A one-dimensional mixture of four Bose gases and one Fermi gas with contact repulsion

Spinless particles fill an infinite line, with ħ = 1, total density 1 and pair potentials λc δ(x − x′). We bound the ground-state energy per particle, E, at λ = 0.05, 0.2, 0.5 and 5.

Species | Density | Mass | c with A | c with B | c with C | c with D | c with E
A (boson) | 0.1 | 1 | 4 | 1 | 4 | 0 | 2
B (boson) | 0.2 | 1 | 1 | 6 | 3 | 7 | 6
C (boson) | 0.1 | 2 | 4 | 3 | 4 | 3 | 2
D (boson) | 0.1 | 2 | 0 | 7 | 3 | 8 | 4
E (fermion) | 0.5 | 2 | 2 | 6 | 2 | 4 | –

Bounds on E and e(γ) are rounded outwards (lower ones down, upper ones up). Gaps come from the printed numbers.

A Lieb–Liniger gas of density n, inverse mass μ and coupling g has the energy density μn³e(γ)/2, with γ = g/(μn). Here e rises from γ at weak coupling to π²/3, and is enclosed from its integral equation, at the unrounded γ. The lowest state of any symmetry is bosonic, so this is a lower bound for any set of species that share μ and g. Split H into such pieces, where the μ's of those that hold a species add to at most its 1/mass, and the g's of those that hold a pair to at most its λc. The pieces' energies add to a lower bound. Like fermions never meet, so their coupling counts as ∞.

λ | Piece | n | μ | g | γ | e(γ) ≥ | Energy
0.05 | ABCE | 0.9 | 0.018 | 0.05 | 3.09 | 1.374 | 0.0090
0.05 | BCDE | 0.9 | 0.018 | 0.05 | 3.09 | 1.374 | 0.0090
0.05 | BCD | 0.4 | 0.28 | 0.05 | 0.446 | 0.3326 | 0.0030
0.05 | BDE | 0.8 | 0.044 | 0.15 | 4.26 | 1.636 | 0.0184
0.05 | AC | 0.2 | 0.156 | 0.038 | 1.22 | 0.7414 | 0.0005
0.05 | AE | 0.6 | 0.006 | 0.05 | 13.9 | 2.526 | 0.0016
0.05 | CD | 0.2 | 0.028 | 0.012 | 2.14 | 1.098 | 0.0001
0.05 | A | 0.1 | 0.82 | 0.062 | 0.756 | 0.5135 | 0.0002
0.05 | D | 0.1 | 0.13 | 0.138 | 10.6 | 2.352 | 0.0002
0.05 | E | 0.5 | 0.414 | ∞ | ∞ | 3.289 | 0.0851
So E ≥ 0.127. Unused coupling: AC 0.112, BD 0.1, BE 0.05, CD 0.038.
0.2 | ABCE | 0.9 | 0.073 | 0.2 | 3.04 | 1.363 | 0.0363
0.2 | BCDE | 0.9 | 0.073 | 0.2 | 3.04 | 1.363 | 0.0363
0.2 | BCD | 0.4 | 0.24 | 0.17 | 1.77 | 0.9678 | 0.0074
0.2 | BDE | 0.8 | 0.174 | 0.6 | 4.31 | 1.646 | 0.0733
0.2 | AC | 0.2 | 0.101 | 0.17 | 8.42 | 2.184 | 0.0009
0.2 | AE | 0.6 | 0.024 | 0.2 | 13.9 | 2.526 | 0.0065
0.2 | BE | 0.7 | 0.0062 | 0.028 | 6.45 | 1.977 | 0.0021
0.2 | CD | 0.2 | 0.0099 | 0.055 | 27.8 | 2.865 | 0.0001
0.2 | A | 0.1 | 0.802 | 0.23 | 2.87 | 1.316 | 0.0005
0.2 | B | 0.2 | 0.4338 | 0.002 | 0.0231 | 0.02160 | 0.00004
0.2 | C | 0.1 | 0.0031 | 0.005 | 16.1 | 2.612 | 4×10⁻⁶
0.2 | D | 0.1 | 0.0031 | 0.575 | 1850 | 3.282 | 5×10⁻⁶
0.2 | E | 0.5 | 0.1498 | ∞ | ∞ | 3.289 | 0.0308
So E ≥ 0.194. Unused coupling: AC 0.43, BC 0.03, BD 0.43, BE 0.172, CD 0.175.
0.5 | ABCE | 0.9 | 0.12 | 0.5 | 4.63 | 1.705 | 0.0746
0.5 | BCDE | 0.9 | 0.11 | 0.5 | 5.05 | 1.777 | 0.0712
0.5 | BCD | 0.4 | 0.14 | 0.32 | 5.71 | 1.878 | 0.0084
0.5 | BDE | 0.8 | 0.25 | 1.5 | 7.50 | 2.096 | 0.1341
0.5 | AC | 0.2 | 0.13 | 0.59 | 22.7 | 2.782 | 0.0014
0.5 | AE | 0.6 | 0.0065 | 0.28 | 71.8 | 3.114 | 0.0022
0.5 | BE | 0.7 | 0.0135 | 0.14 | 14.8 | 2.564 | 0.0059
0.5 | A | 0.1 | 0.7435 | 0.63 | 8.47 | 2.189 | 0.0008
0.5 | B | 0.2 | 0.3665 | 0.04 | 0.546 | 0.3936 | 0.0006
So E ≥ 0.299. Unused coupling: AC 0.91, AE 0.22, BC 0.18, BD 1.18, BE 0.36, CC 0.09, CD 0.68, DD 1.68.
5 | ABCE | 0.9 | 0.046 | 1 | 24.2 | 2.809 | 0.0471
5 | BCDE | 0.9 | 0.41 | 9 | 24.4 | 2.813 | 0.4204
5 | BCD | 0.4 | 0.044 | 5 | 284 | 3.244 | 0.0046
5 | BDE | 0.8 | 0.044 | 11 | 313 | 3.248 | 0.0366
5 | AB | 0.3 | 0.454 | 4 | 29.4 | 2.885 | 0.0177
5 | A | 0.1 | 0.5 | 15 | 300 | 3.246 | 0.0008
5 | D | 0.1 | 0.002 | 15 | 75000 | 3.288 | 3×10⁻⁶
So E ≥ 0.527. Unused coupling: AC 19, AE 9, BD 10, BE 9, CC 5, CD 1.

From above, a group of species shares one Lieb–Liniger wavefunction, with μ averaged over its particles and g over its pairs. Groups that overlap are independent, and add the mean field λc n n′ for each two of their species. Separate domains divide the line; n is then the density inside one, and its energy is weighted by its share.

λ | Group | Domain (share) | n | μ | g | γ | e(γ) ≤ | Energy
0.05 | AC | 1 (1) | 0.2 | 0.75 | 0.2 | 1.33 | 0.7925 | 0.0024
0.05 | BD | 1 (1) | 0.3 | 5/6 | 1/3 | 1.33 | 0.7925 | 0.0089
0.05 | E | 1 (1) | 0.5 | 0.5 | ∞ | ∞ | 3.290 | 0.1028
Mean field adds 0.0555, so E ≤ 0.170.
0.2 | A | 1 (0.22) | 5/11 | 1 | 0.8 | 1.76 | 0.9639 | 0.0100
0.2 | B | 1 (0.22) | 10/11 | 1 | 1.2 | 1.32 | 0.7867 | 0.0650
0.2 | CD | 2 (0.78) | 10/39 | 0.5 | 0.9 | 7.02 | 2.045 | 0.0067
0.2 | E | 2 (0.78) | 25/39 | 0.5 | ∞ | ∞ | 3.290 | 0.1690
Mean field adds 0.0951, so E ≤ 0.346.
0.5 | A | 1 (0.13) | 10/13 | 1 | 2 | 2.60 | 1.242 | 0.0367
0.5 | D | 1 (0.13) | 10/13 | 0.5 | 4 | 10.4 | 2.339 | 0.0346
0.5 | B | 2 (0.21) | 20/21 | 1 | 3 | 3.15 | 1.391 | 0.1262
0.5 | C | 3 (0.66) | 5/33 | 0.5 | 2 | 26.4 | 2.846 | 0.0016
0.5 | E | 3 (0.66) | 25/33 | 0.5 | ∞ | ∞ | 3.290 | 0.2360
Mean field adds 0.0758, so E ≤ 0.511.
5 | A | 1 (0.14) | 5/7 | 1 | 20 | 28.0 | 2.869 | 0.0732
5 | D | 1 (0.14) | 5/7 | 0.5 | 40 | 112 | 3.176 | 0.0405
5 | B | 2 (0.25) | 0.8 | 1 | 30 | 37.5 | 2.967 | 0.1899
5 | C | 3 (0.1) | 1 | 0.5 | 20 | 40.0 | 2.985 | 0.0746
5 | E | 4 (0.51) | 50/51 | 0.5 | ∞ | ∞ | 3.290 | 0.3953
So E ≤ 0.774.

Method | λ = 0.05 | λ = 0.2 | λ = 0.5 | λ = 5
E ≥, pieces of one species (0.04 s per λ) | 0.107 | 0.112 | 0.115 | 0.118
E ≥, pieces of up to two species (0.2 s) | 0.116 | 0.154 | 0.204 | 0.294
E ≥, pieces of up to three species (0.3 s) | 0.124 | 0.187 | 0.277 | 0.437
E ≥, pieces of up to four species (0.4 s) | 0.127 | 0.194 | 0.299 | 0.527
E ≥, pieces of up to five species (0.3 s) | 0.127 | 0.194 | 0.299 | 0.527
E ≤, all independent | 0.173 | 0.371 | 0.761 | 6.569
E ≤, one group | 1.070 | 1.070 | 1.070 | 1.070
E ≤, all apart | 0.297 | 0.488 | 0.663 | 0.971
E ≤, best grouping | 0.170 | 0.346 | 0.511 | 0.774
best gap/upper bound | 25% | 44% | 41% | 32%